Weighted Anderson clusters for the spin-(3/2, 1) Heisenberg dimerized J₁–J₂ chain

Each cell n ∈ ℤ has spins aₙ and bₙ of lengths 3/2 and 1 (ħ = 1), and

H = Σₙ [aₙ·bₙ + 0.25 bₙ·aₙ₊₁ + 2 (aₙ·aₙ₊₁ + bₙ·bₙ₊₁)].

Bound the ground-state energy per cell, e, by sharing each coupling among its copies in a finite cluster, equally and then optimally.

Gaps come from the printed, rounded bounds.

If the translates of K add up to H, then e is at least K's lowest level. All bounds are verified and rounded outwards. On the consecutive sites a₁, b₁, a₂, b₂ (written a₁…b₂), equal shares give

K = (1/2) (a₁·b₁ + a₂·b₂) + (1/4) b₁·a₂ + 2 (a₁·a₂ + b₁·b₂).

For total spin 0, with a₁ + b₁ of length ½, 3/2 or 5/2, the matrix is [[−57/8, −25√2/8, 0], [−25√2/8, −23/4, −9√6/8], [0, −9√6/8, −65/8]]. The lowest sectors of K begin at −11.880 for total spin 0 (3 multiplets), −10.301 for 1 (7), −7.603 for 2 (8) and −3.499 for 3 (6). So e ≥ −11.880.

On a₁…a₃, equal shares give

K = (1/2) (a₁·b₁ + a₂·b₂) + (1/8) (b₁·a₂ + b₂·a₃) + a₁·a₂ + a₂·a₃ + 2 b₁·b₂.

The lowest sectors of K begin at −9.152 for total spin ½ (15 multiplets), −10.499 for 3/2 (24), −8.468 for 5/2 (24) and −5.551 for 7/2 (18). So e ≥ −10.499.

The lowest multiplet has ⟨a₁·b₁⟩ = −1.25 and ⟨a₂·b₂⟩ = −1.07; ⟨b₁·a₂⟩ = 0.97 and ⟨b₂·a₃⟩ = 0.88; ⟨a₁·a₂⟩ = −2.936 and ⟨a₂·a₃⟩ = −2.965. To first order, moving part of a positive coupling to a copy with a higher mean raises the level. Optimizing and rounding gives

K = 0.25 a₁·b₁ + 0.75 a₂·b₂ + 0.75 b₁·a₂ − 0.5 b₂·a₃ + a₁·a₂ + a₂·a₃ + 2 b₁·b₂.

The lowest sectors of K begin at −8.774 for total spin ½, −10.443 for 3/2, −9.357 for 5/2 and −6.501 for 7/2. So e ≥ −10.443. This cluster's −10.441 in the table below uses the shares before rounding.

Matrix-product states of bond dimension χ give e ≤ −8.546 (χ = 2), −9.103 (χ = 4), −9.235 (χ = 8), −9.288 (χ = 16), −9.305 (χ = 32) and −9.309 (χ = 48). For 6 of the 10 clusters tried, picked by their results, the table has the lower bound with equal shares, that level's total spin, and the bound with optimized shares. A gap is the distance to −9.309 as a fraction of |e| ≈ 9.309.

cluster | spins | states | equal shares | total spin | gap | optimized | gap | time
a₁…b₂ | 4 | 144 | −11.880 | 0 | 28% | −11.880 | 28% | 0.01 s
a₁…a₃ | 5 | 576 | −10.499 | 3/2 | 13% | −10.441 | 12% | 0.04 s
b₁…a₄ | 6 | 1728 | −9.838 | 5/2 | 5.7% | −9.738 | 4.6% | 0.09 s
b₁…b₄ | 7 | 5184 | −9.924 | 3/2 | 6.6% | −9.721 | 4.4% | 0.3 s
a₁…a₄ | 7 | 6912 | −9.942 | 1 | 6.8% | −9.711 | 4.3% | 0.4 s
a₁…b₄ | 8 | 20736 | −9.996 | 0 | 7.4% | −9.695 | 4.1% | 2 s

So −9.695 ≤ e ≤ −9.309. The lower bound comes from the row a₁…b₄, whose shares are listed below. On b₁…a₄ optimizing gains 0.100. With the rest kept equal, reweighting aₙ·bₙ alone recovers under 0.1% of the unrounded gain; bₙ·aₙ₊₁ alone, 94%; aₙ·aₙ₊₁ and bₙ·bₙ₊₁ alone, 4% (separate gains need not add up).

On a₁…b₄, the rounded shares below, listed from left to right, prove e ≥ −9.695. At the optimum, some state of the lowest level gives all copies of a term one mean. The means are uncertified.

term | copies' means at equal shares | new shares | common mean at the optimum | trial state
aₙ·bₙ | −1.71, −1.27, −1.28, −1.72 | −0.07, 0.51, 0.57, −0.01 | −1.450 | −1.510
bₙ·aₙ₊₁ | 1.27, 1.08, 1.27 | −0.01, 0.14, 0.12 | 1.246 | 1.260
aₙ·aₙ₊₁ | −3.12, −2.61, −3.14 | 0.52, 1, 0.48 | −2.887 | −2.746
bₙ·bₙ₊₁ | −1.55, −1.25, −1.52 | 0.4, 1, 0.6 | −1.391 | −1.311

Periodic rings have the uncertified energies per cell −6.4307 for 3 cells (above [−9.695, −9.309]) and −9.6946 for 4 (inside).

With coupling J on aₙ·aₙ₊₁ and bₙ·bₙ₊₁, the cluster a₁…a₃ has these rounded best shares. The upper bounds use χ ≤ 16.

J | equal-share bound | shares of aₙ·bₙ | bₙ·aₙ₊₁ | aₙ·aₙ₊₁ | e ≥ | e ≤
0.5 | −3.726 | 0.21, 0.79 | 0.49, −0.24 | 0.33, 0.17 | −3.661 | −3.516
1 | −5.842 | 0.25, 0.75 | 0.75, −0.5 | 0.5, 0.5 | −5.752 | −5.327
3 | −15.345 | 0.25, 0.75 | 0.5, −0.25 | 1.5, 1.5 | −15.307 | −13.366
4 | −20.261 | 0.25, 0.75 | 0.5, −0.25 | 2, 2 | −20.233 | −17.485